Contact forces on a line: energy bounds for AABB and AAABB with masses 4 : 1

Particles on a continuous line, at zero total momentum, have H = Σpᵢ²/2mᵢ − Σgᵢⱼ δ(xᵢ − xⱼ), with ħ = 1, masses m_A = 4 and m_B = 1, and couplings g_AA = −1, g_AB = 3 and g_BB = 1. Like particles are bosons. Bound the bottom E of the spectrum of AABB and AAABB, and test its stability.

Bounds given as decimals are rounded outwards (lower ones down, upper ones up), and decimal values of ε down. Percentages come from the printed numbers.

Pairs. If the kinetic energy is shared out as Σaᵢⱼpᵢⱼ², with pᵢⱼ conjugate to xᵢ − xⱼ, each attractive pair contributes at least −g²/4a. With μ the reduced mass, the naive a = 1/[2μ(N − 1)], for N particles, drops the pairs' overall motion, and Hall and Post's a = (mᵢ + mⱼ)/(2μΣm) does not. Their optimized version also mixes spectators' momenta into each pᵢⱼ (particles are numbered alphabetically). Percentages are gaps to the best upper bound, relative to its size.
For AABB, the attractive pairs AB and BB get a = (5/24, 1/3) and E ≥ 4 × (−54/5) − 3/4 = −879/20 (142%), or a = (5/16, 1/5) and E ≥ 4 × (−36/5) − 5/4 = −601/20 (66%). With p₁₃ = (p₁ − p₃)/2 + (17/161)p₂ + (36/161)p₄ and p₃₄ = (p₃ − p₄)/2, the shares can be a = (0.40172, 0.15863), rounded down, and E ≥ −23.98 (32%).
For AAABB, the attractive pairs AB and BB get a = (5/32, 1/4) and E ≥ 6 × (−72/5) − 1 = −437/5 (238%), or a = (25/112, 1/7) and E ≥ 6 × (−252/25) − 7/4 ≥ −62.23 (141%). With p₁₄ = (p₁ − p₄)/2 + (4/59)(p₂ + p₃) + (19/118)p₅ and p₄₅ = (p₄ − p₅)/2, the shares can be a = (0.33425, 0.12370), rounded down, and E ≥ −42.41 (64%).

Orderings. Cut space into the orderings of the particles, and split each contact's g into shares y and y′ for the two orderings that meet there. In one ordering, give the particles numbers u that step up by y from left to right. Completing the squares |∂ᵢΨ + 2mᵢuᵢΨ|², with Σmu shifted to 0, absorbs those shares and leaves the energy ε = −2[Σmu² − (Σmu)²/Σm], so E ≥ min ε. One choice is y = g/2. Another is Barta's, 2mᵢuᵢ = −∂ᵢ ln ψ for ψ = exp(−Σκᵢⱼ|xᵢ − xⱼ|) with κ = μg, and then ε is ψ's local energy. Mirror images are counted together.
For AABB, κ = −2 (AA), 12/5 (AB) and 1/2 (BB).
ordering | ε for y = g/2 | 2mu from ψ | its ε
AABB | −169/20 | −14/5, −34/5, 43/10, 53/10 | −601/20
ABAB | −261/5 | −14/5, −1/2, −2, 53/10 | −313/20
ABBA | −197/4 | −14/5, −1/2, 1/2, 14/5 | −2.21
BAAB | −29/4 | −53/10, 2, −2, 53/10 | −29.09
Halving is limited by ABAB, where u = (0, 3/2, 3, 9/2) and E ≥ −2[117/2 − 18²/10] = −261/5 (188%). Barta's choice is limited by AABB, and gives E ≥ −601/20 (66%).
For AAABB, κ = −2 (AA), 12/5 (AB) and 1/2 (BB).
ordering | ε for y = g/2 | 2mu from ψ | its ε
AAABB | −269/28 | −4/5, −24/5, −44/5, 67/10, 77/10 | −64.73
AABAB | −433/7 | −4/5, −24/5, 19/10, −4, 77/10 | −36.41
AABBA | −1629/28 | −4/5, −24/5, 19/10, 29/10, 4/5 | −181/20
ABAAB | −1413/28 | −4/5, −29/10, 0, −4, 77/10 | −35.93
ABABA | −153 | −4/5, −29/10, 0, 29/10, 4/5 | −8.57
BAAAB | −8 | −77/10, 4, 0, −4, 77/10 | −63.29
Halving is limited by ABABA, where u = (0, 3/2, 3, 9/2, 6) and E ≥ −2[405/2 − 42²/14] = −153 (492%). Barta's choice is limited by AAABB, and gives E ≥ −64.73 (150%).

Best shares. Maximizing min ε, with y + y′ ≥ g at each contact, is a convex problem, whose solution is rounded here. The last column compares its multipliers with the orderings' probabilities in the best one-term trial state, each rounded so that they add up to 1. For AABB:
ordering | y | ε | probability
AABB | −0.5, 2.39, 0.5 | −19.53 | 0.321 / 0.241
ABAB | 0.6, 0.61, 2.15 | −19.53 | 0.323 / 0.379
ABBA | 0.85, 0.5, 0.85 | −19.61 | 0.092 / 0.171
BAAB | 2.4, −0.5, 2.4 | −19.49 | 0.264 / 0.209
So E ≥ −19.61, and with six decimals in y, E ≥ −19.53 (7.7%, 0.06 s).
For AAABB:
ordering | y | ε | probability
AAABB | −0.36, −0.5, 3.04, 0.5 | −30.83 | 0.210 / 0.121
AABAB | −0.5, 1.42, −0.04, 2.74 | −30.86 | 0.206 / 0.188
AABBA | −0.5, 1.71, 0.5, 0.26 | −30.77 | 0.122 / 0.223
ABAAB | −0.09, 1.58, −0.5, 3.06 | −30.91 | 0.223 / 0.232
ABABA | −0.06, 1.29, 1.29, −0.06 | −30.87 | 0.069 / 0.138
BAAAB | 3.09, −0.5, −0.5, 3.09 | −30.84 | 0.170 / 0.098
So E ≥ −30.91, and with six decimals in y, E ≥ −30.85 (19%, 0.04 s).

Upper bounds. The state exp(−Σ c × gap between neighbours) is continuous if each rate c depends only on the two groups that the gap separates, and an ordering then has weight Π1/c, as does its mirror image.
For AABB, ψ has c = 14/5 (A|ABB), 53/10 (B|AAB), 48/5 (AA|BB) and 33/10 (AB|AB), and the weighted mean of its unrounded ε gives E ≤ −13.99. Rates (5.3, 4.8, 8.8, 5.6) give −17.60, and a sum of six such terms gives −18.13 (1.9 s).
For AAABB, ψ has c = 4/5 (A|AABB), 77/10 (B|AAAB), 28/5 (AA|ABB), 37/10 (AB|AAB) and 72/5 (BB|AAA), and the weighted mean of its unrounded ε gives E ≤ −13.25. Rates (5.4, 6.4, 9.5, 7.7, 12) give −25.45, and a sum of six such terms gives −25.86 (5.6 s).

Result. The same method bounds the fragments, whose energies are the break-up thresholds. For AABB, −19.53 ≤ E ≤ −18.13. The thresholds obey E(ABB) ≥ −8.68, E(AAB) ≥ −8.32, E(AB) + E(AB) ≥ −7.20 and E(BB) + E(AA) ≥ −0.25, so AABB is stable by at least 9.4. For AAABB, −30.85 ≤ E ≤ −25.86. The thresholds obey E(AABB) ≥ −19.53, E(AAAB) ≥ −12.85, E(AAB) + E(AB) ≥ −11.92 and E(ABB) + E(AA) ≥ −8.68, and the rest are no lower than the last, so AAABB is stable by at least 6.3.